O(2) quantum rotors on the maple-leaf lattice

Each site of the infinite maple-leaf lattice (the 3.3.3.3.6 tiling, whose bonds form disjoint hexagons, disjoint triangles and dimers) has a unit vector n with 2 components, whose squared angular momentum L² has levels l². A site has 2 hexagon bonds, 2 triangle bonds and 1 dimer bond.
H = ½ Σ L_i² − (1/8) Σ_hexagon n_i·n_j − (3/8) Σ_triangle n_i·n_j − (1/16) Σ_dimer n_i·n_j.
Bound the ground-state energy per site, e.

Bounds are rounded outwards (lower ones down, upper ones up). Gaps come from the printed bounds.

Write the coupling as −(17/32)n·γn, where the matrix γ has 2/17 on hexagon bonds, 6/17 on triangle bonds and 1/17 on dimer bonds. Then −1 ≤ γ ≤ 1, and dropping L² gives e ≥ −17/32. Next give each bond the share |γ_ij| of its ends' kinetic energy. Its ground state is rotation invariant, and there it is |γ_ij| times the pendulum L² − (17/16) cos θ, with cos θ = n_i·n_j, which is tridiagonal on the zonal harmonics C_l, since cos θ C_l = ½(C_(l+1) + C_|l−1|). Its off-diagonal entries are negative, so putting any positive numbers in place of the C_l bounds it by the least ratio of a row's value to its C_l. Successive ratios C_l/C_(l−1) = 0.393, 0.122, 0.0598, 1, 1, … give at least −0.4177. The shares add up to ½ per site, so e ≥ −0.209.

Completing a square gives L_i² ≥ div F_i − F_i² for any tangent field F_i. For a matrix B = b(γ), let F_i be the part of (Bn)_i tangent to the sphere, and s = n_i·(Bn)_i. Then L_i² ≥ B_ii − s + s² − (Bn)_i², and s² − s ≥ −1/4. What is left of H is a quadratic form in unit vectors, which its extreme eigenvalue bounds, so
e ≥ ½ tr b − 1/8 − ½ max(b² + (17/16)γ),
with the trace taken per site and the maximum over −1 ≤ γ ≤ 1. Closed walks, with steps u = 2/17, v = 6/17 and w = 1/17, give tr γ² = 2u² + 2v² + w² = 81/289, tr γ³ = 6uvw + 2v³ = 504/4913, tr γ⁴ = 6u⁴ + 20u²v² + 8u²w² + 8uv²w + 6v⁴ + 8v²w² + w⁴ ≈ 0.139 and tr γ⁵ = 50u³vw + 30u²v³ + 10u²vw² + 50uv³w + 20uvw³ + 10v⁵ + 10v³w² ≈ 0.0918, while tr γ = 0.
b = 0.894 − 0.594γ has tr b = 0.894 and b² + (17/16)γ = 0.799236 + 0.000428γ + 0.352836γ² ≤ 1.1525, so e ≥ −0.255.
b = 1.03 − 0.601γ − 0.267γ² has tr b ≈ 0.95517 and b² + (17/16)γ = 1.0609 − 0.17556γ − 0.188819γ² + 0.320934γ³ + 0.071289γ⁴ ≤ 1.0888, so e ≥ −0.192.
b = 1.039 − 0.537γ − 0.235γ² − 0.123γ³ has tr b ≈ 0.96052 and b² + (17/16)γ = 1.079521 − 0.053386γ − 0.199961γ² − 0.003204γ³ + 0.187327γ⁴ + 0.05781γ⁵ + 0.015129γ⁶ ≤ 1.0833, so e ≥ −0.187.
The spherical model's b = √(1.0625 − (17/16)γ) has tr b ≥ 0.9712 by Gauss quadrature, so e ≥ −0.171, which is the spin-wave energy less 1/8.

From above, independent rotors with |ψ|² = exp(κ cos θ) have ⟨cos θ⟩ = m(κ) = I₁(κ)/I₀(κ) and energy (1/8)κm − (17/32)m². At κ = 1.9, m = 0.6806 and e ≤ −0.084. If |ψ|² is the distribution of the directions of correlated Gaussian vectors, the bound is only −0.059.

The table collects the lower bounds, by the degree of b. Gaps to −0.084 are relative to the best trial state's |e|, 0.084.
method | e ≥ | gap | seconds
single bonds | −0.209 | 149% | –
degree 1 | −0.255 | 204% | 0.004
degree 2 | −0.192 | 129% | 0.006
degree 3 | −0.187 | 123% | 0.01
degree 5 | −0.176 | 110% | 0.02
degree 8 | −0.172 | 105% | 0.06
square root | −0.171 | 104% | 0.2
So −0.171 ≤ e ≤ −0.084. Second-order perturbation theory gives −(1/64 + 9/64 + 1/2 × 1/256)/2 ≈ −0.079, above a trial state. Spin waves give −17/32 + 1/2 × 0.971 ≈ −0.05, above a trial state.

With N components, the coupling scaled as N(N − 1), and the better lower bound's gap relative to the size of the upper bound:
N | factor | e ≥ (bonds) | e ≥ (square root) | e ≤ | state | gap
3 | 3 | −0.603 | −0.412 | −0.219 | product | 88%
5 | 10 | −1.95 | −1.17 | −0.78 | Gaussian | 50%
9 | 36 | −6.83 | −3.82 | −3.07 | Gaussian | 24%
16 | 120 | −22.47 | −12.09 | −10.72 | Gaussian | 13%
32 | 496 | −92.12 | −48.36 | −45.55 | Gaussian | 6.2%